Density-matrix bounds for H₂PAl as the Al–P bond stretches, (6e, 6o)

The model geometry is Cs, with these bond lengths in Å: Al–P 2.42; each P–H 1.44. Angles: H1–P–H2 93°, H1–P–Al 87°. From there Al–P is set to r = 2.1, 2.42, 2.9, 3.5, 4.1, 4.8 and 6 Å, the pieces moving rigidly. At each point H is the Coulomb Hamiltonian of 6 electrons in the 6 natural orbitals of a ¹A′ CASSCF/cc-pVDZ solution, with 12 inner orbitals (9 a′, 3 a″) kept full. This finite model is defined by its integrals in double precision, and its lower bounds say nothing about the continuum.

Orbitals at 2.42 Å (Cs labels; main atomic weights):
1 (a′): mixed; P 3p 47%, P 3s 27%
2 (a′): σ(Al–P); P 3p 71%, P 3s 11%
3 (a′): on Al; Al 3s 77%, Al 3p 20%
4 (a″), 5 (a′): Al 3p
6 (a′): σ*(Al–P); P 3p 29%, Al 3p 23%, non-valence 33%

E(r) is H's lowest singlet eigenvalue, in millihartree (mEh) from −583.799 hartree. The correlation energy will mean its depth below the restricted Hartree–Fock solution of H that is reached from Φ, the closed-shell determinant of these orbitals with most weight in that state. How do the lower bounds hold up along this path, and do MP2 or coupled cluster fall below them?

Energy bounds are rounded outwards (lower ones down, upper ones up), and MP2, CCSD and CCSD(T) energies towards E. The bounds' gaps, and the percentages that follow, come from the printed numbers, and are rounded up where marked ≤.

⟨H⟩ is linear in the one- and two-electron density matrices (the moments), so its minimum under conditions that every state obeys is a lower bound, here certified in interval arithmetic. The minimizing moments are called the optimum. With annihilators a, occupations n = a†a and their total N, ⟨B†B⟩ ≥ 0 for any linear combination B of monomials aa (D), a†a† (Q) or a†a (G). For aaa (T1) or a†aa (T2), the three-electron terms cancel in ⟨B†B + BB†⟩ ≥ 0. The moments are spin-invariant, and obey the sum rules ⟨X(N − 6)⟩ = ⟨XS_z⟩ = 0 for X = 1 or a†a.

Full CI gives the trial state Ψ (¹A′), which is numerically exact, so the gaps below are the lower bounds' own slack.
r | natural occupations | weight of Φ | correlation energy | E ≤
2.1 Å | 2.00 1.98 1.87 0.07 0.06 0.02 | 0.92 | 42.5 | −16.993
2.42 Å | 2.00 1.98 1.88 0.06 0.06 0.03 | 0.92 | 43.0 | −43.160
2.9 Å | 2.00 1.96 1.88 0.06 0.06 0.05 | 0.92 | 45.2 | −29.143
3.5 Å | 2.00 1.91 1.84 0.14 0.05 0.05 | 0.88 | 53.4 | 0.666
4.1 Å | 2.00 1.91 1.67 0.33 0.05 0.05 | 0.79 | 68.9 | 21.907
4.8 Å | 2.00 1.91 1.39 0.61 0.05 0.05 | 0.66 | 93.3 | 33.066
6 Å | 2.00 1.91 1.10 0.90 0.05 0.04 | 0.53 | 128 | 37.030

Lower bounds, with each gap as a share of the correlation energy:
r | DQ | DQG | DQG+T1 | DQG+T1+T2
2.1 Å | −44.2 (64%) | −18.928 (4.6%) | −17.394 (0.94%) | −17.006 (0.031%)
2.42 Å | −72.4 (68%) | −45.127 (4.6%) | −43.623 (1.1%) | −43.172 (0.028%)
2.9 Å | −62.0 (73%) | −31.68 (5.6%) | −29.802 (1.5%) | −29.157 (0.031%)
3.5 Å | −28.8 (55%) | −1.95 (4.9%) | −0.007 (1.3%) | 0.660 (0.011%)
4.1 Å | −11.3 (48%) | 19.42 (3.6%) | 20.953 (1.4%) | 21.904 (0.0044%)
4.8 Å | −4.0 (40%) | 30.57 (2.7%) | 31.818 (1.3%) | 33.064 (≤ 0.0022%)
6 Å | 3.7 (26%) | 32.88 (3.2%) | 35.095 (1.5%) | 37.028 (≤ 0.0016%)
mean seconds | 0.03 | 0.05 | 0.1 | 0.5

Next is the DQG optimum, uncertified. An eigenvalue is the least value of a condition's mean square over B with coefficients of norm 1 (– if above −10⁻⁵).
r | DQG gap | largest difference from Ψ's occupations | T1 eigenvalue | T2 eigenvalue | gap closed by T1
2.1 Å | 1.935 | 0.0054 | −0.0045 | −0.0079 | 79%
2.42 Å | 1.967 | 0.0067 | −0.0043 | −0.0086 | 76%
2.9 Å | 2.537 | 0.012 | −0.0054 | −0.011 | 74%
3.5 Å | 2.616 | 0.014 | −0.0067 | −0.012 | 74%
4.1 Å | 2.487 | 0.016 | −0.0087 | −0.018 | 62%
4.8 Å | 2.496 | 0.018 | −0.010 | −0.026 | 50%
6 Å | 4.15 | 0.023 | −0.011 | −0.027 | 53%

At 2.42 Å, Ψ has the leading weights |222000⟩ 0.924, |220200⟩ 0.031, |220020⟩ 0.029 (digits are occupations of that point's natural orbitals, in order). The DQG optimum violates T1, for example on orbitals 3 [on Al] and 4, 5 [Al 3p]. Take B₁ = a₅↓a₅↑a₄↑ and B₂ = a₄↑a₃↓a₃↑ (braces are anticommutators).
rounded mean of | Ψ | DQG
{B₁†, B₁} = n₄↑n₅↑n₅↓ + (1−n₄↑)(1−n₅↑)(1−n₅↓) = 1 − n₄↑ − n₅↑ − n₅↓ + n₄↑n₅↑ + n₄↑n₅↓ + n₅↑n₅↓ | 0.9355 | 0.9333
{B₂†, B₂} = n₃↑n₃↓n₄↑ + (1−n₃↑)(1−n₃↓)(1−n₄↑) | 0.0301 | 0.0280
{B₁†, B₂} = [n₄↑ + (1−n₄↑)]a†₅↑a†₅↓a₃↓a₃↑ = a†₅↑a†₅↓a₃↓a₃↑ | −0.1658 | −0.1696
In the last column the cross term's size exceeds the Cauchy–Schwarz limit √(0.9333×0.0280) = 0.1617. For B = B₁ + 5B₂, ⟨B†B + BB†⟩ = 0.9333 + 25×0.0280 − 10×0.1696 = −0.0627, against 0.0300 in Ψ. Alone, this 2×2 block gives E ≥ −44.954, closing 8.8% of the gap.

That optimum also violates T2, for example on orbitals 2 [σ(Al–P)], 3 [on Al], 5 [Al 3p] and 6 [σ*(Al–P)]. Take B₁ = a†₅↓a₃↑a₂↑, B₂ = a†₃↓a₅↑a₂↑ and B₃ = a†₃↓a₆↑a₂↑.
rounded mean of | Ψ | DQG
{B₁†, B₁} = n₂↑n₃↑(1−n₅↓) + (1−n₂↑)(1−n₃↑)n₅↓ = n₅↓ + n₂↑n₃↑ − n₂↑n₅↓ − n₃↑n₅↓ | 0.9262 | 0.9300
{B₂†, B₂} = n₂↑(1−n₃↓)n₅↑ + (1−n₂↑)n₃↓(1−n₅↑) | 0.0391 | 0.0342
{B₃†, B₃} = n₂↑(1−n₃↓)n₆↑ + (1−n₂↑)n₃↓(1−n₆↑) | 0.0015 | 0.0004
{B₁†, B₂} = −[n₂↑ + (1−n₂↑)]a†₃↑a†₃↓a₅↓a₅↑ = −a†₃↑a†₃↓a₅↓a₅↑ | 0.1658 | 0.1696
{B₁†, B₃} = [n₂↑ + (1−n₂↑)]a†₃↑a†₃↓a₆↑a₅↓ = a†₃↑a†₃↓a₆↑a₅↓ | −0.0154 | −0.0127
{B₂†, B₃} = [n₂↑(1−n₃↓) − (1−n₂↑)n₃↓]a†₅↑a₆↑ = (n₂↑ − n₃↓)a†₅↑a₆↑ | −0.0057 | −0.0054
For B = B₁ − 5B₂ − 8B₃, the last column gives ⟨B†B + BB†⟩ = 0.9300 + 25×0.0342 + 64×0.0004 − 10×0.1696 + 16×0.0127 − 80×0.0054 = −0.1142, against 0.1321 in Ψ. Alone, this 3×3 block gives E ≥ −45.101, closing 1.3% of the gap.

At 6 Å, where the DQG gap is largest in mEh, Ψ has the leading weights |222000⟩ 0.525, |220200⟩ 0.428, |202020⟩ 0.012. The DQG optimum violates T2, for example on orbitals 2 [Al 3s], 3 [σ(Al–P)], 4 [σ*(Al–P)] and 6 [Al 3p]. Take B₁ = a†₂↓a₆↓a₃↑ and B₂ = a†₂↓a₄↓a₂↑.
rounded mean of | Ψ | DQG
{B₁†, B₁} = (1−n₂↓)n₃↑n₆↓ + n₂↓(1−n₃↑)(1−n₆↓) = n₂↓ − n₂↓n₃↑ − n₂↓n₆↓ + n₃↑n₆↓ | 0.440 | 0.434
{B₂†, B₂} = n₂↑(1−n₂↓)n₄↓ + (1−n₂↑)n₂↓(1−n₄↓) | 0.005 | 0.002
{B₁†, B₂} = [(1−n₂↓) + n₂↓]a†₃↑a†₆↓a₄↓a₂↑ = a†₃↑a†₆↓a₄↓a₂↑ | 0.030 | 0.056
In the last column the cross term's size exceeds the Cauchy–Schwarz limit √(0.434×0.002) = 0.029. For B = B₁ − 6B₂, ⟨B†B + BB†⟩ = 0.434 + 36×0.002 − 12×0.056 = −0.166, against 0.260 in Ψ. Alone, this 2×2 block gives E ≥ 33.23, closing 8.4% of the gap.

That optimum also violates T1, for example on orbitals 2 [Al 3s] and 5, 6 [Al 3p]. Take B₁ = a₅↓a₅↑a₂↑ and B₂ = a₆↓a₆↑a₂↑.
rounded mean of | Ψ | DQG
{B₁†, B₁} = n₂↑n₅↑n₅↓ + (1−n₂↑)(1−n₅↑)(1−n₅↓) = 1 − n₂↑ − n₅↑ − n₅↓ + n₂↑n₅↑ + n₂↑n₅↓ + n₅↑n₅↓ | 0.0229 | 0.0256
{B₂†, B₂} = n₂↑n₆↑n₆↓ + (1−n₂↑)(1−n₆↑)(1−n₆↓) | 0.0219 | 0.0190
{B₁†, B₂} = [n₂↑ + (1−n₂↑)]a†₅↑a†₅↓a₆↓a₆↑ = a†₅↑a†₅↓a₆↓a₆↑ | 0.0201 | 0.0252
In the last column the cross term's size exceeds the Cauchy–Schwarz limit √(0.0256×0.0190) = 0.0221. For B = B₁ − B₂, ⟨B†B + BB†⟩ = 0.0256 + 0.0190 − 2×0.0252 = −0.0058, against 0.0046 in Ψ. Alone, this 2×2 block gives E ≥ 32.97, closing 2.2% of the gap.

MP2, CCSD (iterated from the CISD amplitudes) and CCSD(T) are floating-point values for the same H, on the restricted Hartree–Fock solution that Φ relaxes to. A value below a lower bound is marked with the first rung that shows it. Unmarked values lie above E.
r | HOMO–LUMO gap (hartree) | MP2 | CCSD | CCSD(T)
2.1 Å | 0.40 | 2.2 | −16.939 | −16.972
2.42 Å | 0.39 | −24.0 | −43.072 | −43.124
2.9 Å | 0.36 | −9.2 | −28.90 | −29.032
3.5 Å | 0.31 | 25.1 | 0.98 | 0.829
4.1 Å | 0.23 | 55.3 | 22.25 | 22.090
4.8 Å | 0.17 | 78.6 | 33.39 | 33.227
6 Å | 0.11 | 87.6 | 37.046 | 36.870 < DQG+T1+T2
CCSD(T) is below this H's exact energy at 6 Å, by at least 37.028 − 36.870 = 0.158 mEh (0.12% of the correlation energy).

One point's lower bound and another's upper bound enclose E(6 Å) − E(2.42 Å), which the trial energies put at 80.19.
conditions | at least | at most | width over that
DQG | 32.88 − (−43.160) = 76.04 | 37.030 − (−45.127) = 82.157 | 7.6%
DQG+T1 | 35.095 − (−43.160) = 78.255 | 37.030 − (−43.623) = 80.653 | 3.0%
DQG+T1+T2 | 37.028 − (−43.160) = 80.188 | 37.030 − (−43.172) = 80.202 | 0.017%
DQG proves that 2.42 Å is the lowest of these points in this orbital space, whereas DQ cannot rule out 2.1 Å or 2.9 Å.